Ground-space overlaps and the gap of a 4-state chain with a matrix-product ground state

On an infinite chain with the states |0⟩, |1⟩, |2⟩, |3⟩, Ω has amplitudes ⋯A(s₁)A(s₂)⋯, where
A(0) = [[1,0], [1,−1]]
A(1) = [[1,−1], [0,0]]
A(2) = [[1,0], [−1,1]]
A(3) = [[1,0], [0,−1]]
In H = Σhᵢ, each h projects 2 adjacent sites on the kernel of their density matrix in Ω. Bound the bulk gap Δ.

All bounds are rounded outwards (lower ones down, upper ones up). Percentages come from the printed bounds.

The entries of A(s₁)A(s₂) give the 2-site states that occur in Ω:
(1,1): |00⟩ + |01⟩ + |02⟩ + |03⟩ + |11⟩ + 2|12⟩ + |13⟩ + |20⟩ + |21⟩ + |22⟩ + |23⟩ + |30⟩ + |31⟩ + |32⟩ + |33⟩
(1,2): −|01⟩ + |10⟩ − |11⟩ − |12⟩ + |13⟩ − |21⟩ − |31⟩
(2,1): |01⟩ + 2|02⟩ + |03⟩ − |21⟩ − 2|22⟩ − |23⟩ − |30⟩ + |32⟩
(2,2): |00⟩ − |01⟩ − |02⟩ + |03⟩ − |20⟩ + |21⟩ + |22⟩ − |23⟩ + |30⟩ − |32⟩ + |33⟩
They span 4 of 16 dimensions. Products of length 1 span all 2×2 matrices and 2 sites have exactly 4 zero-energy states. So on any longer stretch those differ only by their end indices, and Ω is the infinite chain's only one.

Lower bounds. Let εₘ be the least nonzero level of m consecutive terms with open ends. Terms more than 1 apart commute, so their products are ≥ 0, and ‖h‖ ≤ 1. Squaring the block and adding its translates, as Knabe did, then gives Δ ≥ (mεₘ − 1)/(m − 1). Gosset and Mozgunov's weights j(m + 1 − j) on the terms give (25/21)(ε₄ − 1/5) at m = 4. A semidefinite program also finds a γ for which H² − γH splits into positive m-term pieces and positive distant products, so Δ ≥ γ.
m | largest matrix | εₘ ≥ | Knabe | Gosset–Mozgunov | unknowns in the program | γ | seconds
2 | 64 | 0.3340 | none | none | 78 | 0.210 | 0.07
3 | 256 | 0.3087 | none | 0.0120 | 1830 | 0.2230 | 5
4 | 1024 | 0.2798 | 0.0397 | 0.095 | – | not run | 1

The transfer map E(X) = ΣA(s)XA(s)ᵀ is [[4,−1,−1,1], [0,−1,0,0], [0,0,−1,0], [2,−2,−2,3]] on X₁₁,X₁₂,X₂₁,X₂₂. From (x + 1)²(x − 2)(x − 5) = 0 its top eigenvalue is λ = 5, with left eigenvector L = [[6,−2], [−2,3]] and right R = diag(1, 1). The next in modulus is 2, so the correlation length is 1.09.

Inner products of n-site ground states are entries of Eⁿ:
E²: [[18,−5,−5,7], [0,1,0,0], [0,0,1,0], [14,−6,−6,11]]
E³: [[86,−27,−27,39], [0,−1,0,0], [0,0,−1,0], [78,−30,−30,47]]
E⁴: [[422,−137,−137,203], [0,1,0,0], [0,0,1,0], [406,−142,−142,219]]
E⁵: [[2094,−691,−691,1031], [0,−1,0,0], [0,0,−1,0], [2062,−702,−702,1063]]
They fix δ = ‖G_XY G_YZ − G_XYZ‖, where G projects on the zero-energy states of adjacent stretches X, Y, Z. Following Fannes, Nachtergaele and Werner, cover the chain by blocks XY of m terms, s = |X| = |Z| sites apart. Each is at least εₘ(1 − G), and those projectors add up to an operator with gap at least 1 − 2δ. Averaging over the s placements gives Δ ≥ (s/m)εₘ(1 − 2δ):
2+1+2 sites: δ ≤ 0.622, no bound
2+2+2 sites: δ ≤ 0.191, Δ ≥ (2/3)·0.3087·0.618 ≥ 0.127
3+2+3 sites: δ ≤ 0.186, Δ ≥ (3/4)·0.2798·0.628 ≥ 0.131
Nachtergaele's martingale method instead sorts an excitation by the leftmost site Z at which it leaves the ground space. If YZ has n sites and m terms, X is infinite and δ√n < 1, then Δ ≥ εₘ(1 − δ√n)²/m:
∞+2+1 sites: δ ≤ 0.174, δ√3 ≤ 0.302, Δ ≥ 0.3340·0.698²/2 ≥ 0.0813
∞+3+1 sites: δ ≤ 0.0769, δ√4 ≤ 0.154, Δ ≥ 0.3087·0.846²/3 ≥ 0.0736
∞+4+1 sites: δ ≤ 0.0295, δ√5 ≤ 0.066, Δ ≥ 0.2798·0.934²/4 ≥ 0.0610

One site has density matrix [[8,2,0,7], [2,12,10,4], [0,10,16,5], [7,4,5,9]]/45. A single mode Σₓe^(ikx)(Oₓ − ⟨O⟩)Ω is orthogonal to Ω, so Δ is at most its energy f/S, where f and S are the Fourier sums over all x of ⟨O₀†HOₓ⟩ and of the connected Cₓ = ⟨O₀†Oₓ⟩. Cₓ and S come from unrounded values. The 9 best distinct bounds from the |s⟩⟨t|, with k the best multiple of π/2 or π/3 for each O:
O | ⟨O⟩ | C₀, C₁, C₂ | f | k | S | Δ ≤
|0⟩⟨1| | 2/45 | 536/2025, −8/405, 32/2025 | 0.325 − 0.0313 cos k | π | 176/525 | 1.07
|0⟩⟨2| | 0 | 16/45, 1/45, 22/1125 | 0.4244 + 0.001621 cos k | 0 | 62/135 | 0.928
|1⟩⟨0| | 2/45 | 356/2025, −8/405, 32/2025 | 0.241 − 0.00965 cos k | π | 388/1575 | 1.02
|1⟩⟨3| | 4/45 | 389/2025, −16/2025, 0.0134 | 0.2717 + 0.01317 cos k | π | 367/1575 | 1.11
|2⟩⟨0| | 0 | 8/45, 1/45, 22/1125 | 0.211 − 0.000755 cos k | 0 | 38/135 | 0.747
|2⟩⟨1| | 2/9 | 88/405, 116/2025, −0.0103 | 0.2904 + 0.1590 cos k | 2π/3 | 308/1755 | 1.21
|2⟩⟨3| | 1/9 | 76/405, 29/2025, 0.0179 | 0.2344 − 0.01071 cos k | 0 | 109/405 | 0.832
|3⟩⟨1| | 4/45 | 524/2025, −16/2025, 0.0134 | 0.357 − 0.0238 cos k | 0 | 188/675 | 1.20
|3⟩⟨2| | 1/9 | 139/405, 29/2025, 0.0179 | 0.4356 − 0.01382 cos k | 0 | 172/405 | 0.994
Optimizing a plane wave of one tensor that replaces the A's on 1, 2, 3, 4 sites (12, 48, 192, 768 parameters, 4 s) gives Δ ≤ 0.2284, 0.2277, 0.2276, 0.2275 at k = 0.

So 0.2230 ≤ Δ ≤ 0.2275, a width of 2.0% of the upper bound. Overlapping blocks reach 58% of the upper bound, and the martingale method 36%.